Classical Heisenberg spins on the hcp lattice, with J₁, J₁′, J₂, J₄ and J₄′

The infinite hcp lattice consists of the integer points (x, y, z) with x − y ≡ 0 mod 3 for even z and x − y ≡ 1 mod 3 for odd z, with metric R² = x² + xy + y² + 2z². Each site has a classical unit vector S in three dimensions, and H = Σ J Sᵢ·Sⱼ, counting each pair once, with couplings labelled by symmetry class.

class | R² | example | pairs per site
1 | 3 | (0,0,0) to (1,1,0), Δz = 0 | 3
1′ | 3 | (0,0,0) to (1,0,1), Δz = ±1 | 3
2 | 6 | (0,0,0) to (0,2,1) | 3
4 | 9 | (0,0,0) to (2,1,1), Δz = ±1 | 6
4′ | 9 | (0,0,0) to (3,0,0), Δz = 0 | 3

Bound the ground-state energy per site, E₀, for (J₁, J₁′, J₂, J₄, J₄′) = (6, −2, −2, −1, −3), (12, 8, −2, 3, 2), (−20, 7, 4, −5, 4) and (10, 3, −4, 2, 1).

Decimal bounds are rounded outwards (lower ones down, upper ones up). The field that saturates the spins is rounded up, and gaps come from the printed bounds.

The Luttinger–Tisza method relaxes |S| = 1 on every site to ⟨|S|²⟩ = 1 on average. The energy is then a quadratic form in Fourier modes, so E₀ ≥ min λ(k), where λ is the lowest eigenvalue of Λ = ½ Σ J e^(ik·r), summed over the separations r from one sublattice to another. Here k·r = ux + vy + wz, and the sublattices are those of (0,0,0) and (1,0,1). The nonzero upper entries are
Λ₁₁ = Λ₂₂ = J₁(cos(2u−v) + cos(u+v) + cos(u−2v)) + J₄′(cos 3u + cos(3u−3v) + cos 3v)
Λ₁₂ = (1/2)J₁′(e^(i(u+w)) + e^(i(u−w)) + e^(i(−v+w)) + e^(i(−v−w)) + e^(i(−u+v+w)) + e^(i(−u+v−w))) + (1/2)J₂(e^(i(2u−2v+w)) + e^(i(2u−2v−w)) + e^(i(2v+w)) + e^(i(2v−w)) + e^(i(−2u+w)) + e^(i(−2u−w))) + (1/2)J₄(e^(i(3u−v+w)) + e^(i(3u−v−w)) + e^(i(2u+v+w)) + e^(i(2u+v−w)) + e^(i(u−3v+w)) + e^(i(u−3v−w)) + e^(i(−u−2v+w)) + e^(i(−u−2v−w)) + e^(i(−2u+3v+w)) + e^(i(−2u+3v−w)) + e^(i(−3u+2v+w)) + e^(i(−3u+2v−w)))

Symmetric points of the zone, with some exact eigenvalues, are:
k₁ = (0°, 0°, 0°): 3J₁ − 3J₁′ − 3J₂ − 6J₄ + 3J₄′, 3J₁ + 3J₁′ + 3J₂ + 6J₄ + 3J₄′
k₂ = (0°, 0°, 90°): 3J₁ + 3J₄′ (×2)
k₃ = (120°, 0°, 0°): (6J₄′ − 3J₁)/2 (×2)
k₄ = (60°, −60°, 0°): 3J₂ − J₁ − J₁′ − 2J₄ − J₄′, J₁′ + 2J₄ − J₁ − 3J₂ − J₄′
k₅ = (120°, 0°, 90°): (6J₄′ − 3J₁)/2 (×2)
k₆ = (120°, 60°, 90°): −J₁ − J₄′ (×2)

For (6, −2, −2, −1, −3), in terms of each class's mean C = ⟨Sᵢ·Sⱼ⟩, the energy per site is E = 18C₁ − 6C₁′ − 6C₂ − 6C₄ − 9C₄′ ≥ −45. A squared sum of the spins a, b, c, … of a cluster is never negative, and averaging it over the cluster's symmetry images constrains these means. Brackets give the classes of its pairs. Elaborate squares can do better than simple ones, but are listed only where they match the best bound from λ.
On the tetrahedron a (0,0,0), b (3,0,0), c (0,3,0), d (1,0,1) [ad in class 1′; bd in 2; cd in 4; ab, ac, bc in 4′], L₁ = ⟨|2a − b − c + d|²⟩ = 7 + 4C₁′ − 2C₂ − 2C₄ − 6C₄′ ≥ 0.
On the 6-site cluster a (0,0,0), b (1,1,0), c (−1,2,0), d (1,0,1), e (2,1,1), f (0,2,1) [ab, ac, bc, de, df, ef in 1; ad, bd, be, bf, cf in 1′; af, cd in 2; ae, ce in 4], ⟨|a + b + c − d − e − f|²⟩ = 6 + 12C₁ − 10C₁′ − 4C₂ − 4C₄, so L₂ = 3 + 6C₁ − 5C₁′ − 2C₂ − 2C₄ ≥ 0.
On (0,0,0), (1,1,0), (−1,2,0) [all pairs in class 1], ⟨|a + b + c|²⟩ = 3 + 6C₁, so L₃ = 1 + 2C₁ ≥ 0. So E + 19 = L₁ + 2L₂ + 3L₃ + 3(1 − C₄′) ≥ 0.
In floating point, λ = −9, 9, −18, −5, −18, −3 at the symmetric points. The least found is −18.1916, at k = (115.8°, 0°, 0°). A grid of N steps along each reciprocal period misses at most B(2π/N)²/8, where B sums bounds on Λ's second derivatives in those phases. With B = 193/2, the grids N = 8, 64, 8192 (refined only where needed, in interval arithmetic) have the least λ = −16.8995, −18.1816, −18.1916, and so prove E₀ ≥ −24.4, −18.30, −18.1917, in 3 s.
Coplanar spins at azimuth k·r + φ on the site at r (one φ for each sublattice), with k = (115.8°, 0°, 0°), φ = (0°, 180°), all at polar angle 90° (as whenever none is given), have C = (−0.497203, −0.043179, 0.080765, 0.026821, 0.983945) and E ≤ −18.1916. So −18.1917 ≤ E₀ ≤ −18.1916. Relative to the size of the upper bound, the gaps were 147% (bonds), 4.4% (squares) and 0.00055% (Luttinger–Tisza, all from the grid and rounding). The lower bound used only ⟨|S|²⟩ = 1, so it holds for every mode. The uniform mode has eigenvalue −9, so at magnetization M, E ≥ −18.1917 + 9.1917M², and a field h ≥ 18.39, which adds −hM, saturates the spins.

For (12, 8, −2, 3, 2), E = 36C₁ + 24C₁′ − 6C₂ + 18C₄ + 6C₄′ ≥ −90.
On the square a (0,0,0), b (1,1,0), c (−1,1,1), d (0,2,1) [ab, cd in 1; ac, bd in 1′; ad, bc in 2], ⟨|c + d − a − b|²⟩ = 4 + 4C₁ − 4C₁′ − 4C₂, so L₄ = 1 + C₁ − C₁′ − C₂ ≥ 0.
On the tetrahedron a (0,0,0), b (1,1,0), c (0,3,0), d (1,0,1) [ab, bc in 1; ad, bd in 1′; cd in 4; ac in 4′], ⟨|a + b + c + d|²⟩ = 4 + 4C₁ + 4C₁′ + 2C₄ + 2C₄′, so L₅ = 2 + 2C₁ + 2C₁′ + C₄ + C₄′ ≥ 0.
On the tetrahedron a (0,0,0), b (1,1,0), c (−1,2,0), d (0,−1,1) [ab, ac, bc in 1; ad in 1′; bd, cd in 4], ⟨|a + b + c + d|²⟩ = 4 + 6C₁ + 2C₁′ + 4C₄, so L₆ = 2 + 3C₁ + C₁′ + 2C₄ ≥ 0.
On the rhombus a (0,0,0), b (1,1,0), c (0,−1,1), d (1,0,1) [ab, cd in 1; ac, ad, bd in 1′; bc in 4], ⟨|a + b + c + d|²⟩ = 4 + 4C₁ + 6C₁′ + 2C₄, so L₇ = 2 + 2C₁ + 3C₁′ + C₄ ≥ 0. So E + 34 = 4L₄ + 6L₅ + 4L₆ + 4L₇ + 2(1 − C₂) ≥ 0.
Here λ = 6, 42, −12, −34, −12, −14 at the symmetric points. The least found is −34, at k₄.
Collinear spins with k = (60°, −60°, 0°), φ = (0°, 120°) have C = (−1/3, −1/3, 1, −1/3, −1/3) and E = −34. So E₀ = −34. The gaps were 165% (bonds) and 0 (squares).

For (−20, 7, 4, −5, 4), E = −60C₁ + 21C₁′ + 12C₂ − 30C₄ + 12C₄′ ≥ −135.
On the centred triangle a (0,0,0), b (3,0,0), c (1,1,0), d (0,3,0) [ac, bc, cd in 1; ab, ad, bd in 4′], L₈ = ⟨|a + b − 2c + d|²⟩ = 7 − 12C₁ + 6C₄′ ≥ 0.
On a (0,0,0), b (−1,2,0), c (0,3,0), d (1,0,1), e (−1,1,1), f (2,1,1) [ab, bc, de, df in 1; ad, ae, be in 1′; bd, cf in 2; af, bf, cd, ce in 4; ac, ef in 4′], ⟨|a + b − c + d + e − f|²⟩ = 6 + 6C₁′ + 4C₂ − 8C₄ − 4C₄′, so L₉ = 3 + 3C₁′ + 2C₂ − 4C₄ − 2C₄′ ≥ 0.
On the rectangle a (2,−1,0), b (0,0,0), c (2,1,1), d (0,2,1) [ab, cd in 1; ac, bd in 2; ad, bc in 4], ⟨|a − b + c − d|²⟩ = 4 − 4C₁ + 4C₂ − 4C₄, so L₁₀ = 1 − C₁ + C₂ − C₄ ≥ 0.
On a (0,0,0), b (3,0,0), c (1,0,1), d (2,1,1), e (0,2,1) [cd, ce, de in 1; ac, bd in 1′; ae, bc in 2; ad, be in 4; ab in 4′], ⟨|a − b + c − 2d + e|²⟩ = 8 − 6C₁ + 6C₁′ − 6C₄ − 2C₄′, so L₁₁ = 4 − 3C₁ + 3C₁′ − 3C₄ − C₄′ ≥ 0.
On the sites of L₈, ⟨|a + b − c + d|²⟩ = 4 − 6C₁ + 6C₄′, so L₁₂ = 2 − 3C₁ + 3C₄′ ≥ 0. So E + 167/3 = (10/3)L₈ + 3L₉ + 6L₁₀ + 4L₁₁ + (2/3)L₁₂ ≥ 0.
Here λ = −51, −48, 42, 1, 42, 16 at the symmetric points. The least found is −54.5495, at k = (19.1°, −19.1°, 0°). With B = 1071/4, the grids N = 8, 64, 8192 have the least λ = −54.0697, −54.5449, −54.54947, and so prove E₀ ≥ −74.8, −54.87, −54.5495, in 1 s.
Coplanar spins with k = (19.1°, −19.1°, 0°), φ = (0°, −165.7°) have C = (0.693494, −0.861317, −0.605430, −0.325206, 0.221400) and E ≤ −54.5494. So −54.5495 ≤ E₀ ≤ −54.5494. The gaps were 147% (bonds), 2.0% (squares) and 0.00018% (Luttinger–Tisza, all from the grid and rounding).

For (10, 3, −4, 2, 1), E = 30C₁ + 9C₁′ − 12C₂ + 12C₄ + 3C₄′ ≥ −66. Better, E + 30 = 9L₄ + 3L₅ + 3L₆ + 3L₇ + 3(1 − C₂) ≥ 0.
Here λ = 24, 33, −12, −30, −12, −11 at the symmetric points. The least found is −30, at k₄.
Collinear spins with k = (120°, 60°, 0°), φ = (0°, −120°) have C = (−1/3, −1/3, 1, −1/3, −1/3) and E = −30. So E₀ = −30. The gaps were 120% (bonds) and 0 (squares).